A particle in a convex pentagon

The vertices are A(0, 0), B(4, 0), C(6, 2), D(1, 4) and E(0, 2). Bound the lowest eigenvalue λ of the continuum −∇² with hard walls.

Bounds are rounded outwards (lower ones down, upper ones up), and mean energies are rounded up. Gaps and errors come from the printed bounds.

Each side has a linear function d that vanishes on it, and a point's distance from it is d/|∇d|.

side | function | length | value at (2, 3/2) | length/distance
AB | d₁ = y | 4 | 3/2 | 8/3
BC | d₂ = y + 4 − x | 2√2 | 7/2 | 8/7
CD | d₃ = 22 − 2x − 5y | √29 | 21/2 | 58/21
DE | d₄ = 2x + 2 − y | √5 | 9/2 | 10/9
EA | d₅ = x | 2 | 2 | 1

The area is S = 16, the perimeter P = 16.450, and the last column adds up to Q = 8.6825. As 6d₁ + d₃ + d₄ = 24, the inradius is R ≤ 24/(6 + √29 + √5) ≤ 1.762. With j = 2.4048255… the first zero of J₀, the classical inequalities for convex regions give:

name | inequality | bound
Hersch | λ ≥ (π/2R)² | 0.7947
Makai | λ ≥ (πP/4S)² | 0.6520
Faber–Krahn | λ ≥ πj²/S | 1.135
Pólya–Szegő | λ ≤ j²Q/2S | 1.570
Pólya | λ ≤ (πP/2S)² | 2.609

Next, |∇ψ|² = (1/4)(∂yψ)² + (3/16)(2∂xψ − ∂yψ)² + (1/16)(2∂xψ + 3∂yψ)². The longest chords in these directions are 4×(0, 1) (between D and (1, 0)), (7/3)×(2, −1) (between D and (17/3, 5/3)) and (22/19)×(2, 3) (between A and (44/19, 66/19)). On a chord t×v, the squared derivative along v costs at least π²/t², so λ ≥ π²(1/64 + 27/784 + 361/7744) ≥ 0.9541.

Barta's bound is the infimum of −∇²φ/φ for a positive φ. With φ = d₁^0.8 d₂^0.3 d₃^0.9 d₄^0.4 d₅^0.6 that ratio is

0.16/d₁² + 0.42/d₂² + 2.61/d₃² + 1.2/d₄² + 0.24/d₅² − 0.48/(d₁d₂) + 7.2/(d₁d₃) + 0.64/(d₁d₄) + 1.62/(d₂d₃) + 0.72/(d₂d₄) + 0.36/(d₂d₅) − 0.72/(d₃d₄) + 2.16/(d₃d₅) − 0.96/(d₄d₅).

Exact Bernstein coefficients on 17 triangles show it to be at least 0.818. At (1.9, 1.7), where d = (1.7, 3.8, 9.7, 4.1, 1.9), it is 0.8201. This bound is below Faber–Krahn's.

Crouzeix–Raviart elements prove λ₂ ≥ 2.63, so Temple's bound is mean − variance/(2.63 − mean). The trial states are d₁d₂d₃d₄d₅ times a polynomial. The mean energy and variance below belong to the polynomial that is best for Temple, and Rayleigh's upper bound has its own.

degree | terms | mean | variance | Temple | Rayleigh | gap/Rayleigh | time
0 | 1 | 1.589 | 1.5667 | 0.084 | 1.589 | 95% | 8 ms
1 | 3 | 1.378 | 0.381 | 1.073 | 1.371 | 22% | 9 ms
2 | 6 | 1.420 | 0.398 | 1.091 | 1.361 | 20% | 10 ms
4 | 15 | 1.442 | 0.3304 | 1.163 | 1.345 | 14% | 20 ms
6 | 28 | 1.441 | 0.281 | 1.204 | 1.341 | 10% | 40 ms
8 | 45 | 1.4447 | 0.2534 | 1.230 | 1.3392 | 8.2% | 60 ms

Lehmann–Goerisch with 586 quintic finite-element functions gives 1.337816 ≤ λ ≤ 1.337818. Measured from the latter, Temple's error at degree 8 is about 78 times Rayleigh's. At E, with 153.4°, ψ grows as r^1.17, but these polynomials as r².